Ground-state bootstrap of a soft mode with three components

On the whole of ℝ³, with ħ = 1, H = ½(p_x² + p_y² + p_z²) + V and
  V = 0.5(x² + y² + z²) + 0.1(x² + y² + z²)² + 0.5(x²y² + x²z² + y²z²) + 0.25(x² + y² + z²)³ + 2xy.
Bound the ground energy E₀ on both sides.

Bounds, including derived ones, are rounded outwards (lower ones down, upper ones up). Widths and growth factors come from the printed numbers, and keep two significant digits.

Expanded, V = 0.25x⁶ + 0.75x⁴y² + 0.75x⁴z² + 0.75x²y⁴ + 1.5x²y²z² + 0.75x²z⁴ + 0.25y⁶ + 0.75y⁴z² + 0.75y²z⁴ + 0.25z⁶ + 0.1x⁴ + 0.7x²y² + 0.7x²z² + 0.1y⁴ + 0.7y²z² + 0.1z⁴ + 0.5x² + 2xy + 0.5y² + 0.5z². The ground state is invariant under z → −z, (x, y) → (−x, −y) and (x, y) → (y, x). The partial derivatives of V are
  V_x = 1.5x⁵ + 3x³y² + 3x³z² + 1.5xy⁴ + 3xy²z² + 1.5xz⁴ + 0.4x³ + 1.4xy² + 1.4xz² + x + 2y
  V_y = 1.5x⁴y + 3x²y³ + 3x²yz² + 1.5y⁵ + 3y³z² + 1.5yz⁴ + 1.4x²y + 0.4y³ + 1.4yz² + 2x + y
  V_z = 1.5x⁴z + 3x²y²z + 3x²z³ + 1.5y⁴z + 3y²z³ + 1.5z⁵ + 1.4x²z + 1.4y²z + 0.4z³ + z
Stationarity, ⟨[H, O]⟩ = 0, gives
  O = xp_x: ⟨p_x²⟩ = 1.5⟨x⁶⟩ + 3⟨x⁴y²⟩ + 3⟨x⁴z²⟩ + 1.5⟨x²y⁴⟩ + 3⟨x²y²z²⟩ + 1.5⟨x²z⁴⟩ + 0.4⟨x⁴⟩ + 1.4⟨x²y²⟩ + 1.4⟨x²z²⟩ + ⟨x²⟩ + 2⟨xy⟩
  O = zp_z: ⟨p_z²⟩ = 1.5⟨x⁴z²⟩ + 3⟨x²y²z²⟩ + 3⟨x²z⁴⟩ + 1.5⟨y⁴z²⟩ + 3⟨y²z⁴⟩ + 1.5⟨z⁶⟩ + 1.4⟨x²z²⟩ + 1.4⟨y²z²⟩ + 0.4⟨z⁴⟩ + ⟨z²⟩
So E₀ = ⟨ε⟩, with ε = x⁶ + 3x⁴y² + 3x⁴z² + 3x²y⁴ + 6x²y²z² + 3x²z⁴ + y⁶ + 3y⁴z² + 3y²z⁴ + z⁶ + 0.3x⁴ + 2.1x²y² + 2.1x²z² + 0.3y⁴ + 2.1y²z² + 0.3z⁴ + x² + 4xy + y² + z².

Every state has ⟨O†O⟩ ≥ 0, and the ground state also has ⟨O†[H, O]⟩ ≥ 0, as O cannot lower its energy. For O = ∂_x + W, with a polynomial W, these are ⟨P⟩ ≥ 0 and ⟨N⟩ ≥ 0, where
  P = xV_x + W² − W_x, N = ½V_xx − 2WV_x + 0.5|∇W|², and likewise in the other variables.

From below:
  O = ∂_x + 1.5x + 0.64y + 0.39x³ − 0.05x²y + 0.47xy² + 0.49xz² − 0.21y³ − 0.2yz²: P₁ = 1.6521x⁶ − 0.039x⁵y + 3.3691x⁴y² + 3.3822x⁴z² − 0.2108x³y³ − 0.205x³yz² + 1.7419x²y⁴ + 3.4806x²y²z² + 1.7401x²z⁴ − 0.1974xy⁵ − 0.3938xy³z² − 0.196xyz⁴ + 0.0441y⁶ + 0.084y⁴z² + 0.04y²z⁴ + 1.57x⁴ + 0.3492x³y + 2.746x²y² + 2.87x²z² − 0.0284xy³ + 0.0272xyz² − 0.2688y⁴ − 0.256y²z² + 2.08x² + 4.02xy − 0.0604y² − 0.49z² − 1.5
  O = ∂_y + 0.64x + 1.5y − 0.21x³ + 0.47x²y − 0.05xy² − 0.2xz² + 0.39y³ + 0.49yz²: P₂ = 0.0441x⁶ − 0.1974x⁵y + 1.7419x⁴y² + 0.084x⁴z² − 0.2108x³y³ − 0.3938x³yz² + 3.3691x²y⁴ + 3.4806x²y²z² + 0.04x²z⁴ − 0.039xy⁵ − 0.205xy³z² − 0.196xyz⁴ + 1.6521y⁶ + 3.3822y⁴z² + 1.7401y²z⁴ − 0.2688x⁴ − 0.0284x³y + 2.746x²y² − 0.256x²z² + 0.3492xy³ + 0.0272xyz² + 1.57y⁴ + 2.87y²z² − 0.0604x² + 4.02xy + 2.08y² − 0.49z² − 1.5
  O = ∂_z + 1.6z + 0.48x²z + 0.12xyz + 0.48y²z + 0.34z³: P₃ = 1.7304x⁴z² + 0.1152x³yz² + 3.4752x²y²z² + 3.3264x²z⁴ + 0.1152xy³z² + 0.0816xyz⁴ + 1.7304y⁴z² + 3.3264y²z⁴ + 1.6156z⁶ + 2.936x²z² + 0.384xyz² + 2.936y²z² + 1.488z⁴ − 0.48x² − 0.12xy − 0.48y² + 2.54z² − 1.6
  ε − 0.503P₁ − 0.503P₂ − 0.494P₃ = 0.1468114x⁶ + 0.1189092x⁵y + 0.429167x⁴y² + 0.4016838x⁴z² + 0.2120648x³y³ + 0.2442876x³yz² + 0.429167x²y⁴ + 0.7817676x²y²z² + 0.4613681x²z⁴ + 0.1189092xy⁵ + 0.2442876xy³z² + 0.1568656xyz⁴ + 0.1468114y⁶ + 0.4016838y⁴z² + 0.4613681y²z⁴ + 0.2018936z⁶ − 0.3545036x⁴ − 0.1613624x³y − 0.662476x²y² − 0.665226x²z² − 0.1613624xy³ − 0.2170592xyz² − 0.3545036y⁴ − 0.665226y²z² − 0.435072z⁴ + 0.2212612x² + 0.01516xy + 0.2212612y² + 0.23818z² + 2.2994
This is 2.2994 plus a sum of squares, whose exact Gram blocks have sizes 1, 8 and 4.
Hence E₀ ≥ 2.2994.

Give weight 1 to x, y and z and weight 3 to each momentum. Both conditions, for all O up to a total weight, and stationarity, for products of two such O, form a semidefinite program in the moments. Its least and greatest ⟨H⟩ bound E₀, and its duals are checked exactly. The width between the bounds is relative to the zero-point energy, E₀ − min V ≈ 2.52.

constraints | free moments | lower | upper | width | seconds
⟨V⟩ with position moments only | 19 | −0.1656 | none | — | 0.05
weight 3, without ⟨O†[H, O]⟩ ≥ 0 | 19 | 2.307 | none | — | 0.08
weight 3 (23 operators) | 25 | 2.307 | 2.76 | 0.18 | 0.1
weight 4 (47 operators) | 56 | 2.338 | 2.3627 | 0.0098 | 0.4
weight 5 (86 operators) | 100 | 2.35549 | 2.35642 | 3.7×10⁻⁴ | 1
weight 6 (150 operators) | 160 | 2.355877 | 2.355904 | 1.1×10⁻⁵ | 6
weight 7 (249 operators) | 254 | 2.35588938 | 2.35588941 | 1.2×10⁻⁸ | 33

Trial states give E₀ ≤ 2.428 (Hartree product) and E₀ ≤ 2.35588941 (24 oscillator states a variable). The bootstrap's upper bound passes the first at weight 4.

With constraints left out at weight 5, each bound's distance from the opposite end of the best interval, [2.35588938, 2.35588941], grows by the factor in brackets:

restriction | lower | upper
no O above weight 3 mixes variables | 2.337 (×47) | 2.62 (×500)
no O above weight 3 mixes three variables | 2.35530 (×1.5) | 2.3574 (×2.8)
⟨O†O⟩ only without momenta | 1.78 (×1400) | 2.423 (×130)
⟨O†O⟩ only to weight 4 | 2.344 (×30) | 2.3610 (×9.6)
no O of weight 5 acts on x or y | 2.343 (×32) | 2.3627 (×13)

The same constraints bound other means. The further columns are uncertified.

mean of | certified at weight 5 | a loose optimum at weight 3, without ⟨O†[H, O]⟩ ≥ 0 | Hartree product state
x² | [0.25352, 0.25396] | 0.25 | 0.24
z² | [0.23979, 0.24028] | 0.24 | 0.24
xy | [−0.05102, −0.05060] | −0.046 | 0 within 10⁻⁴
y²z² | [0.05534, 0.05559] | 0.059 | 0.056
x⁴ | [0.17714, 0.17770] | 0.19 | 0.16
p_x² | [1.05484, 1.05548] | 1.03 | 1.07

The covariance of x and y is in [−0.05102, −0.05060], so they are anticorrelated. O = x − y − 0.07x³ + 0.12x²y − 0.12xy² − 0.08xz² + 0.07y³ + 0.08yz² has zero mean, ⟨O[H, O]⟩ ≤ 0.7981 and ⟨O²⟩ ≥ 0.4925, so E₁ − E₀ ≤ 1.621 (diagonalization gives 1.617). The harmonic approximation min V + ½Σω, with min V ≈ −0.1656 and ω ≈ 1.512, 1.725, 1.852, gives 2.3789, which is provably too high.